Local-energy lower bounds in the ¹S sector of charges −1, −1, +3/2 with masses 1, 1, 1

Particles 1, 2 and 3 have charges −1, −1, +3/2 and masses 1, 1, 1, and move in continuous space. The first two are identical, with spin ½. With ħ = 1,
H = p₁²/2 + p₂²/2 + p₃²/2 − 1.5/r₁ − 1.5/r₂ + 1/r₁₂,
where r₁ and r₂ are measured from particle 3 and p₃ = −p₁ − p₂.
The ¹S sector has L = 0, even parity and symmetry in the positions of 1 and 2. Its continuum starts at E∞ = −0.5625, the 1s energy of the pair (1, 3), whose reduced mass is 0.5. Bound the bottom E₁ of its spectrum from below without knowing any higher level, with gaps relative to the binding energy B = E∞ − E₁.

Bounds and the final range are rounded outwards (lower ends down, upper ends up). Gaps come from the printed numbers.

Barta's inequality. Take φ = exp(−S), which needn't be normalizable. Writing ψ = φf gives ⟨H⟩ = ∫ |φ|² Σᵢ|∇ᵢf|²/(2mᵢ) + ⟨Hφ/φ⟩, so E₁ is at least the infimum of the local energy Hφ/φ = V + Σᵢ(ΔᵢS − |∇ᵢS|²)/(2mᵢ). The poles of the potential V cancel if S's slope in each distance is exactly that pair's reduced mass times its attraction, here 0.5 × 1.5 and −0.5 × 1. That gives S₀ = 0.75r₁ + 0.75r₂ − 0.5r₁₂ and, with θᵢ the angle at particle i,
Hφ/φ = −1.375 + 0.375 cos θ₁ + 0.375 cos θ₂ − 0.5625 cos θ₃.
This is least on a straight line, since a stationary triangle would need all three cosines' coefficients to share a strict sign. With particle 1, 2 or 3 in the middle it is −1.9375, −1.9375 or −0.0625, so E₁ ≥ −1.9375. Dropping the repulsion and p₃² gives −2.25, which is worse. From above, 145 Hylleraas terms give E₁ ≤ −0.73485, which sets the scale B ≈ 0.1724.

Cubic corrections. Take S = S₀ + P/(ℓ² + r₁² + r₂²) with ℓ = 3, where the cubic P leaves those slopes unchanged wherever two particles meet. Hφ/φ is concave in P, so the best P solves a convex problem. Its terms were dropped one at a time, always the one least missed on a sample of triangles. The table admits them in the reverse order, and gives the best bound so far:
term added | E₁ ≥ | gap/B
r₁₂² | −1.9375 | 7.0
(r₁ + r₂)(r₁r₂ − r₁₂²) | −1.541 | 4.7
(r₁³ + r₂³) | −1.324 | 3.4
[r₁r₂(r₁ + r₂ − r₁₂) + r₁₂(r₁² + r₂²)/2] | −1.324 | 3.4
r₁₂³ | −1.126 | 2.3
(r₁² + r₂²) | −1.078 | 2.0
With all the terms, ℓ = 0.5 gives −1.336, ℓ = 1 gives −1.234, ℓ = 7 gives −1.21 and ℓ = 20 gives −1.566.

Certificates. Clearing denominators turns Hφ/φ − E into a polynomial of degree 11, and its Bernstein coefficients are checked to be nonnegative on boxes of size and shape that cover all triangles, however large. With P's coefficients rounded, which can cost a little,
P = 1.6r₁₂² − 0.19(r₁ + r₂)(r₁r₂ − r₁₂²) proves E₁ ≥ −1.567;
P = 1.3r₁₂² − 0.21(r₁³ + r₂³) − 0.095(r₁ + r₂)(r₁r₂ − r₁₂²) proves E₁ ≥ −1.328;
P = 0.63(r₁² + r₂²) + 1.2r₁₂² − 0.54(r₁³ + r₂³) − 0.3r₁₂³ − 0.46(r₁ + r₂)(r₁r₂ − r₁₂²) + 0.55[r₁r₂(r₁ + r₂ − r₁₂) + r₁₂(r₁² + r₂²)/2] proves E₁ ≥ −1.08. On a few triangles, the local energy of S₀ compares as follows with that for the last P, whose three parts use the unrounded slopes:
r₁, r₂, r₁₂ | Hφ/φ for S₀ | S's three slopes | V | terms linear in S | quadratic term | Hφ/φ
1, 2, 1 | −1.94 | 0.755, 0.543, −0.176 | −1.25 | 1.69 | −1.34 | −0.90
1, 2, 2 | −1.09 | 0.754, 0.560, −3.57e-4 | −1.75 | 1.85 | −0.99 | −0.89
1, 5, 6 | −0.06 | 0.836, 0.201, 0.0577 | −1.633 | 1.729 | −0.634 | −0.538
2, 3, 4 | −0.65 | 0.643, 0.389, 0.131 | −1.00 | 0.59 | −0.62 | −1.03
4, 5, 1 | −1.94 | 0.623, 0.406, −0.299 | 0.325 | −0.043 | −0.959 | −0.677
6, 8, 10 | −0.85 | 0.530, 0.247, 0.0862 | −0.34 | 0.10 | −0.39 | −0.63

What holds the cubic bound down at ℓ = 3. The dual optimum (uncertified) is a distribution over the triangles where Hφ/φ is least, here with r₁ ≤ r₂. Each row merges nearby triangles and shows the heaviest:
weight | r₁, r₂, r₁₂
50% | 2.25, 2.25, 3.72
17% | infinitely large, as 1.00 : 1.00 : ≈ 0 (flat)
16% | 1.11, 1.11, ≈ 0 (flat)
12% | ≈ 0, 2.11, 2.11 (flat)
5% | infinitely large, as ≈ 0 : 1.00 : 1.00 (flat)
< 1% | all others

Higher degrees. Take S = S₀ + P/(ℓ² + r₁² + r₂²)ⁿ, with P of degree 2n + 1 and ℓ from a coarse scan:
n | coefficients | ℓ | E₁ ≥ | gap/B | seconds
1 | 6 | 3 | −1.078 | 2.0 | 0.2
2 | 23 | 3 | −0.7891 | 0.31 | 1
3 | 55 | 2 | −0.7458 | 0.064 | 10
4 | 106 | 3 | −0.73686 | 0.012 | 30
So −0.73686 ≤ E₁ ≤ −0.73485. The binding energy lies between 0.17235 and 0.17436.